Ground-state phase diagram of the lattice gas on the simple cubic lattice

The infinite simple cubic lattice consists of the integer points (x, y, z), with metric R² = x² + y² + z². Each site has an occupation n = 0 or 1, and H = Σ V nᵢnⱼ + Σ Y nᵢnⱼnₖnₗ − Σ μ nᵢ, counting each pair once, with couplings labelled by symmetry class. Y acts on every image of the square (0,0,0), (1,0,0), (0,1,0), (1,1,0) (3 per site).

class | R² | example | pairs per site
1 | 1 | (0,0,0) to (1,0,0) | 3

Bound the ground-state energy per site, E₀, for all real V₁, Y and μ.

With spatial averages θ = ⟨n⟩, P = ⟨nᵢnⱼ⟩ and U = ⟨nᵢnⱼnₖnₗ⟩, the energy per site is E = −μθ + 3V₁P₁ + 3YU. An inequality that holds in every state of a small cluster can be averaged over all the cluster's symmetry images. That makes it a linear constraint on these moments in any configuration, periodic or not. Below, a, b, c, … are the values on a cluster's sites, in order, and brackets give the classes of their pairs.

On the pair a (0,0,0), b (1,0,0) [in class 1], L₁ = ⟨(1−a)(1−b)⟩ = 1 − 2θ + P₁ ≥ 0.
On the square a (0,0,0), b (1,0,0), c (0,1,0), d (1,1,0), add these lines, whose means follow the arrows:
  ab + ac + bd + cd → 4P₁
  −4abcd → −4U
Over 2⁴ states the least sum is 0, so L₂ = P₁ − U ≥ 0.
On the sites of L₂, add:
  2(a + b + c + d) → 8θ
  −3(ab + ac + bd + cd) → −12P₁
  4abcd → 4U
Over 2⁴ states the least sum is 0, so L₃ = 2θ − 3P₁ + U ≥ 0.

These, with the obvious U ≥ 0, enclose a polytope with 4 vertices. As E is linear, its least value at a vertex bounds E₀ from below.

vertex | k with Lₖ = 0 | θ | P₁ | U | E
I | 1, 2, 3 | 1 | 1 | 1 | 3V₁ + 3Y − μ
II | 2, 3 | 0 | 0 | 0 | 0
III | 1, 2 | 1/2 | 0 | 0 | −μ/2
IV | 1, 3 | 3/4 | 1/2 | 0 | (6V₁ − 3μ)/4

Periodic structures realize these:
I: the full lattice.
II: the empty lattice.
III: particles only where x + y + z ≡ 0 mod 2 (2-site cell, rock-salt order).
IV: vacancies only at (0,0,0), with periods (1,1,1), (1,−1,1), (−1,1,1) (4-site cell, space group Im-3m).

As all 4 are realized, the bound is always exact. A realized vertex is a ground state wherever no adjacent vertex (in brackets) is lower:
I: μ ≥ 3V₁ + 3Y (II), μ ≥ 6V₁ + 6Y (III), μ ≥ 6V₁ + 12Y (IV).
II: 3V₁ + 3Y ≥ μ (I), μ ≤ 0 (III), 2V₁ ≥ μ (IV).
III: 6V₁ + 6Y ≥ μ (I), μ ≥ 0 (II), 6V₁ ≥ μ (IV).
IV: 6V₁ + 12Y ≥ μ (I), μ ≥ 2V₁ (II), μ ≥ 6V₁ (III).

The last table starts from the box in which each moment has its own range, and admits the Lₖ by cluster size. It counts the region's vertices and those that a structure realizes. The searches whose results were kept took 0.02 s, with candidate clusters and inequalities already listed.

inequalities | vertices | realized | relative volume
none | 8 | 2 | 24.0
up to 2 sites | 8 | 3 | 18.0
up to 4 sites | 4 | 4 | 1.00